Making a bootstrap see the offset charge of a loop of three Josephson junctions

Superconducting islands 1 and 2 and the ground, 0, are joined by the junctions 1–0 (area 0.5), 1–2 (two pairs at a time) and 2–0. A junction of the default area, 1, has capacitance C and Josephson energy 0.25, in units of e²/2C. A further capacitance C joins 1–2. H = 4(n − g)ᵀc⁻¹(n − g) + V, where c is the capacitance matrix in units of C, nⱼ = −i ∂/∂φⱼ counts Cooper pairs, with no cut-off, the offset charges are g = (0.4, 0), and
  V = −0.125 cos φ₁ − 0.25 cos φ₂ − 0.25 cos(2φ₁ − 2φ₂).
Bound the ground energy E₀.

Bounds, including those on the charging energy, ε and the shift, are rounded outwards (lower ones down, upper ones up). Gaps and percentages come from the printed numbers.

Here c = [2.5, −2; −2, 3], so the charging energy at g = 0 is (24n₁² + 32n₁n₂ + 20n₂²)/7. With the offsets it is (600n₁² + 800n₁n₂ + 500n₂² − 480n₁ − 320n₂ + 96)/175. With uⱼ = exp(iφⱼ), n − g has the same commutators as n, so squares alone can't prove more than the ground energy at g = 0. But charges are integers, which makes each of these products P nonnegative:
  n₁(n₁ − 1), n₂(n₂ − 1), (n₁ + n₂)(n₁ + n₂ − 1), (n₁ − n₂)(n₁ − n₂ − 1)

Subtracting
  0.8n₁(n₁ − 1) + 1.7(n₁ + n₂)(n₁ + n₂ − 1)
leaves the charging energy (325n₁² + 410n₁n₂ + 405n₂² − 85n₁ − 45n₂ + 192)/350, which is at least 0.5325 for all real n. Its offset can only raise the energy, so E₀ ≥ 0.5325 + min ε, where ε is the local energy of any exp F under (65n₁² + 82n₁n₂ + 81n₂²)/70 + V. Take
  F = 0.14 cos φ₁ + 0.17 cos φ₂ + 0.07 cos(2φ₁ − 2φ₂)
  ∂₁F = −0.14 sin φ₁ − 0.14 sin(2φ₁ − 2φ₂)
  ∂₂F = −0.17 sin φ₂ + 0.14 sin(2φ₁ − 2φ₂)
  ε = (−48693 + 7000 cos φ₁ − 74600 cos φ₂ + 12740 cos 2φ₁ + 19516 cos(φ₁ + φ₂) − 19516 cos(φ₁ − φ₂) + 23409 cos 2φ₂ − 19040 cos(2φ₁ − φ₂) − 9408 cos(φ₁ − 2φ₂) + 8400 cos(2φ₁ − 2φ₂) + 9408 cos(3φ₁ − 2φ₂) + 19040 cos(2φ₁ − 3φ₂) + 12544 cos(4φ₁ − 4φ₂))/1400000
A sum of squares proves ε ≥ −0.106, so E₀ ≥ 0.4265. On the charge states (0, −1), (0, 0), (0, 1), (1, 0), (2, −2),
  H = [916/175, −0.125, 0, 0, 0; −0.125, 96/175, −0.125, −0.0625, −0.125; 0, −0.125, 276/175, 0, 0; 0, −0.0625, 0, 216/175, 0; 0, −0.125, 0, 0, 976/175],
and the vector (0.03, 1, 0.12, 0.09, 0.02) gives E₀ ≤ 0.5221.

Level L imposes ⟨O†O⟩ ≥ 0 on products of up to L of V's exponentials, or up to L − 1 and one charge, and ⟨O†PO⟩ ≥ 0 on products of up to L − 1. The duals are checked exactly. The gap is the distance to the best upper bound, relative to the shift E₀(g) − E₀(0) ≈ 0.537.

L | free moments | lower bound without P | with P | gap | seconds
1 | 23 | −0.049 | 0.428 | 0.17 | 0.03
2 | 138 | −0.01780 | 0.51874 | 5.0×10⁻⁴ | 0.9

A trial state with all |nⱼ| ≤ 15 gives E₀ ≤ 0.51901. At g = 0, level 2 with P and a similar trial state put E₀(0) in [−0.017793, −0.017757], so the shift lies in [0.536497, 0.536803].

kept at level 2 (selected cases) | lower bound | part of the full gain
no P | −0.0178 | 0%
only ⟨P⟩ ≥ 0 | 0.4978 | 96.1%
only single islands' P | 0.2835 | 56.2%
only P = n₁(n₁ − 1) | 0.2369 | 47.5%
only P = n₂(n₂ − 1) | −0.0178 | 0%
only P = (n₁ + n₂)(n₁ + n₂ − 1) | 0.3940 | 76.8%
everything | 0.5187 | 100%

The last optimum without P has ⟨n⟩ = g, and its least ⟨P⟩ is ⟨n₁(n₁ − 1)⟩ = −0.24, which no integer charge allows.

As the first offset varies:

g₁ | E₀, from level 2 and a trial state
0 | [−0.017793, −0.017757]
0.1 | [0.016075, 0.016128]
0.2 | [0.117555, 0.117633]
0.3 | [0.28598, 0.28611]